Temple's inequality for the transverse-field Ising model on an open chain of five sites

The bonds ⟨ij⟩ are 1–2, 2–3, 3–4, 4–5. With Pauli matrices, H = Σ J ZᵢZⱼ − Σ h Xᵢ. Enclose the lowest eigenvalue E₀ for
  (a) J = 1; h = 1
  (b) J = −2 on 1–2, 4–5 and −1 elsewhere; h = 1 on site 3, 4 on sites 1, 5 and 2 elsewhere

Bounds on energies and overlaps are rounded outwards (lower ones down, upper ones up). Percentages come from the rounded numbers as printed.

(a) No off-diagonal element is positive, so by Perron–Frobenius some ground state is nonnegative and has every symmetry. Up to the site permutation (1 5)(2 4), and flipping all spins, the amplitudes (with their weights) are ψ₁ on ↑↑↑↑↑ (2), ψ₂ on ↓↑↑↑↑ (4), ψ₃ on ↑↓↑↑↑ (4), ψ₄ on ↑↑↓↑↑ (2), ψ₅ on ↓↓↑↑↑ (4), ψ₆ on ↓↑↓↑↑ (4), ψ₇ on ↓↑↑↓↑ (4), ψ₈ on ↓↑↑↑↓ (2), ψ₉ on ↑↓↓↑↑ (4), ψ₁₀ on ↑↓↑↓↑ (2). The weight w counts the configurations that share an amplitude. H is symmetric for the squared norm Σ wψ², and ⟨H⟩ = Σ wψ(Hψ)/Σ wψ². On the amplitudes, H acts as
  (Hψ)₁ = 4ψ₁ − 2ψ₂ − 2ψ₃ − ψ₄
  (Hψ)₂ = −ψ₁ + 2ψ₂ − ψ₅ − ψ₆ − ψ₇ − ψ₈
  (Hψ)₃ = −ψ₁ − ψ₅ − ψ₇ − ψ₉ − ψ₁₀
  (Hψ)₄ = −ψ₁ − 2ψ₆ − 2ψ₉
  (Hψ)₅ = −ψ₂ − ψ₃ + ψ₅ − ψ₆ − ψ₉
  (Hψ)₆ = −ψ₂ − ψ₄ − ψ₅ − 2ψ₆ − ψ₇ − ψ₁₀
  (Hψ)₇ = −ψ₂ − ψ₃ − ψ₆ − 3ψ₇ − ψ₉
  (Hψ)₈ = −2ψ₂ − 2ψ₉ − ψ₁₀
  (Hψ)₉ = −ψ₃ − ψ₄ − ψ₅ − ψ₇ − ψ₈
  (Hψ)₁₀ = −2ψ₃ − 2ψ₆ − ψ₈ − 4ψ₁₀

Delete row and column 10. What is left maps (2, 2, 3, 3, 2, 4, 5, 2, 3) to (−5, −11, −12, −16, −10, −20, −27, −10, −15), so none of its levels is below the smallest entry-by-entry ratio of the second vector to the first (Barta). By interlacing, the second level of these equations is at least β = −11/2. Then ⟨(H − E₀)(H − β)⟩ ≥ 0 gives E₀ ≥ ⟨H⟩ − σ²/(β − ⟨H⟩), for a state of variance σ² with ⟨H⟩ < β (Temple), while E₀ ≤ ⟨H⟩.

ψ = (1, 1, 1, 1, 1, 2, 2, 1, 1, 4) has Hψ = (−1, −5, −9, −7, −4, −13, −11, −8, −6, −23), and
  ⟨ψ|ψ⟩ = 2 + 4 + 4 + 2 + 4 + 16 + 16 + 2 + 4 + 32 = 86
  ⟨ψ|Hψ⟩ = −2 − 20 − 36 − 14 − 16 − 104 − 88 − 16 − 24 − 184 = −504
  ⟨Hψ|Hψ⟩ = 2 + 100 + 324 + 98 + 64 + 676 + 484 + 128 + 144 + 1058 = 3078
So ⟨H⟩ = −504/86 = −252/43 ≤ −5.8604 and σ² = 3078/86 − (504/86)² ≈ 1.4456. In terms of the three sums, Temple's bound is (β⟨ψ|Hψ⟩ − ⟨Hψ|Hψ⟩)/(β⟨ψ|ψ⟩ − ⟨ψ|Hψ⟩), so E₀ ≥ [−(11/2)·(−504) − 3078]/[−(11/2)·86 + 504] = −306/31 ≥ −9.8710.

ψ = (2, 3, 5, 4, 3, 8, 7, 5, 4, 16) has Hψ = (−12, −19, −32, −26, −17, −49, −41, −30, −24, −95), and
  ⟨ψ|ψ⟩ = 8 + 36 + 100 + 32 + 36 + 256 + 196 + 50 + 64 + 512 = 1290
  ⟨ψ|Hψ⟩ = −48 − 228 − 640 − 208 − 204 − 1568 − 1148 − 300 − 384 − 3040 = −7768
  ⟨Hψ|Hψ⟩ = 288 + 1444 + 4096 + 1352 + 1156 + 9604 + 6724 + 1800 + 2304 + 18050 = 46818
So ⟨H⟩ = −7768/1290 = −3884/645 ≤ −6.0217 and σ² = 46818/1290 − (7768/1290)² ≈ 0.0321. Then E₀ ≥ [−(11/2)·(−7768) − 46818]/[−(11/2)·1290 + 7768] = −4094/673 ≥ −6.0833. This state's squared overlap with the ground state is at least (β − ⟨H⟩)/(β − E₀) (Eckart), and so by the lower bound at least 0.894.

Hence −6.0833 ≤ E₀ ≤ −6.0217, a gap of 3.0% of the trial energy's depth below the best unsymmetrized configuration (at −4). Numerically (uncertified) E₀ ≈ −6.0267, so the lower bound has 92% of the slack.

(b) Now
  (Hψ)₁ = −6ψ₁ − 8ψ₂ − 4ψ₃ − ψ₄
  (Hψ)₂ = −4ψ₁ − 2ψ₂ − 2ψ₅ − ψ₆ − 2ψ₇ − 4ψ₈
  (Hψ)₃ = −2ψ₁ − 4ψ₅ − 4ψ₇ − ψ₉ − 2ψ₁₀
  (Hψ)₄ = −ψ₁ − 2ψ₄ − 8ψ₆ − 4ψ₉
  (Hψ)₅ = −2ψ₂ − 4ψ₃ − 5ψ₅ − 2ψ₆ − 4ψ₉
  (Hψ)₆ = −ψ₂ − 4ψ₄ − 2ψ₅ + 2ψ₆ − 2ψ₇ − 4ψ₁₀
  (Hψ)₇ = −2ψ₂ − 4ψ₃ − 2ψ₆ + 3ψ₇ − 4ψ₉
  (Hψ)₈ = −8ψ₂ + 2ψ₈ − 4ψ₉ − ψ₁₀
  (Hψ)₉ = −ψ₃ − 2ψ₄ − 4ψ₅ − 4ψ₇ − 2ψ₈
  (Hψ)₁₀ = −4ψ₃ − 8ψ₆ − ψ₈ + 6ψ₁₀

Delete row and column 2. What is left maps (3, 3, 4, 4, 3, 2, 1, 3, 2) to (−34, −37, −47, −50, −30, −24, −12, −37, −25), so β = −25/2.

ψ = (4, 3, 2, 2, 3, 1, 1, 2, 2, 1) has Hψ = (−58, −39, −28, −24, −39, −21, −21, −29, −26, −12), and
  ⟨ψ|ψ⟩ = 32 + 36 + 16 + 8 + 36 + 4 + 4 + 8 + 16 + 2 = 162
  ⟨ψ|Hψ⟩ = −464 − 468 − 224 − 96 − 468 − 84 − 84 − 116 − 208 − 24 = −2236
  ⟨Hψ|Hψ⟩ = 6728 + 6084 + 3136 + 1152 + 6084 + 1764 + 1764 + 1682 + 2704 + 288 = 31386
So ⟨H⟩ = −2236/162 = −1118/81 ≤ −13.8024 and σ² = 31386/162 − (2236/162)² ≈ 3.2326. Then E₀ ≥ [−(25/2)·(−2236) − 31386]/[−(25/2)·162 + 2236] = −3436/211 ≥ −16.2844.

ψ = (14, 10, 7, 7, 10, 5, 5, 7, 7, 4) has Hψ = (−199, −139, −103, −96, −136, −74, −71, −98, −95, −51), and
  ⟨ψ|ψ⟩ = 392 + 400 + 196 + 98 + 400 + 100 + 100 + 98 + 196 + 32 = 2012
  ⟨ψ|Hψ⟩ = −5572 − 5560 − 2884 − 1344 − 5440 − 1480 − 1420 − 1372 − 2660 − 408 = −28140
  ⟨Hψ|Hψ⟩ = 79202 + 77284 + 42436 + 18432 + 73984 + 21904 + 20164 + 19208 + 36100 + 5202 = 393916
So ⟨H⟩ = −28140/2012 = −7035/503 ≤ −13.9860 and σ² = 393916/2012 − (28140/2012)² ≈ 0.1728. Then E₀ ≥ [−(25/2)·(−28140) − 393916]/[−(25/2)·2012 + 28140] ≥ −14.1024. This state's squared overlap with the ground state is at least 0.927.

Hence −14.1024 ≤ E₀ ≤ −13.9860, a gap of 1.5% of the trial energy's depth below the best unsymmetrized configuration (at −6). Numerically E₀ ≈ −13.9980, so the lower bound has 90% of the slack.